Bazley's bounds for two electrons on a sphere, with truncated Coulomb repulsion

Two electrons on the surface of a sphere in ℝ³ have H = −½(∇₁² + ∇₂²) + V, with V = 1/(0.5 + r) along the chord r, for unit radius. E is the lowest level of symmetry ¹S, whose states are functions of r alone.

Bounds are rounded outwards (lower ones down, upper ones up). Gaps and other percentages come from the printed numbers.

Write the state as f(r) times the free state with orbital momenta 0 and 0. On f, H = K + V, and means ⟨…⟩ have the weight r on [0, 2]. Here Krᵏ = ¼k(k + 2) rᵏ − k² rᵏ⁻², so Kr² = −4 + 2r² and Kr⁴ = −16r² + 6r⁴. ⟨Krᵏ⟩ = 0 and ⟨r⟩ = 4/3 give ⟨r²⟩ = 2, ⟨r³⟩ = 16/5, ⟨r⁴⟩ = 16/3, ⟨r⁵⟩ = 64/7, ⟨r⁶⟩ = 16, ⟨r⁷⟩ = 256/9, ⟨r⁸⟩ = 256/5 and ⟨r⁹⟩ = 1024/11.

K has eigenfunctions f₀ = 1, f₁ = 1 − (1/2)r² and f₂ = 1 − (3/2)r² + (3/8)r⁴, at 0, 2 and 6, and ⟨f₁²⟩ = ⟨1 − r² + (1/4)r⁴⟩ = 1 − 2 + 4/3 = 1/3 and ⟨f₂²⟩ = ⟨1 − 3r² + 3r⁴ − (9/8)r⁶ + (9/64)r⁸⟩ = 1 − 6 + 16 − 18 + 36/5 = 1/5. If P projects on the first n, Schwarz's inequality gives Bazley's V ≥ P(PV⁻¹P)⁻¹P. K plus this smaller operator is an n × n matrix with all other levels untouched, so its levels are lower bounds. V⁻¹ = 0.5 + r needs
⟨f₀|0.5 + r|f₀⟩ = ⟨1/2 + r⟩ = 1/2 + 4/3 = 11/6
⟨f₀|0.5 + r|f₁⟩ = ⟨1/2 + r − (1/4)r² − (1/2)r³⟩ = 1/2 + 4/3 − 1/2 − 8/5 = −4/15
⟨f₁|0.5 + r|f₁⟩ = ⟨1/2 + r − (1/2)r² − r³ + (1/8)r⁴ + (1/4)r⁵⟩ = 41/70
⟨f₀|0.5 + r|f₂⟩ = ⟨1/2 + r − (3/4)r² − (3/2)r³ + (3/16)r⁴ + (3/8)r⁵⟩ = −4/105
⟨f₁|0.5 + r|f₂⟩ = ⟨1/2 + r − r² − 2r³ + (9/16)r⁴ + (9/8)r⁵ − (3/32)r⁶ − (3/16)r⁷⟩ = −4/35
⟨f₂|0.5 + r|f₂⟩ = ⟨1/2 + r − (3/2)r² − 3r³ + (3/2)r⁴ + 3r⁵ − (9/16)r⁶ − (9/8)r⁷ + (9/128)r⁸ + (9/64)r⁹⟩ = 163/462.
Normalized, V⁻¹ ≈ [[1.833, −0.4619, −0.08518], [−0.4619, 1.757, −0.4426], [−0.08518, −0.4426, 1.764]], which is inverted before rounding.
n = 1 gives the level 1/(11/6) ≈ 0.545 < 2, so E ≥ 0.545.
For n = 2, inverting and adding K gives [[0.5841, 0.1535], [0.1535, 2.6095]], with lowest eigenvalue 1.5968 − √(1.0127² + 0.1535²) ≈ 0.573 < 6, so E ≥ 0.572.
For n = 3, inverting and adding K gives [[0.593, 0.174, 0.072], [0.174, 2.659, 0.174], [0.072, 0.174, 6.614]], with lowest eigenvalue 0.578 < 12, so E ≥ 0.577.

Rayleigh–Ritz in the same functions gives upper bounds. Here are the bounds on E, with gaps relative to V's shift of this level, about 0.580.
n | lower | upper | gap
1 | 0.545 | 0.598 | 9.1%
2 | 0.5725 | 0.5815 | 1.6%
4 | 0.5791 | 0.5805 | 0.24%
8 | 0.58029 | 0.58045 | 0.028%
16 | 0.580427 | 0.580440 | 0.0022%
32 | 0.58043840 | 0.58043914 | 0.00013%
The last step divides the gap by 0.0022/0.00013 ≈ 17, and 99% of the rest is the lower bound's, measured from the middle of the final enclosure. Inner projections and Rayleigh–Ritz on 12 powers of r, odd ones included (80 ms), give 0.58043912938 ≤ E ≤ 0.58043912946.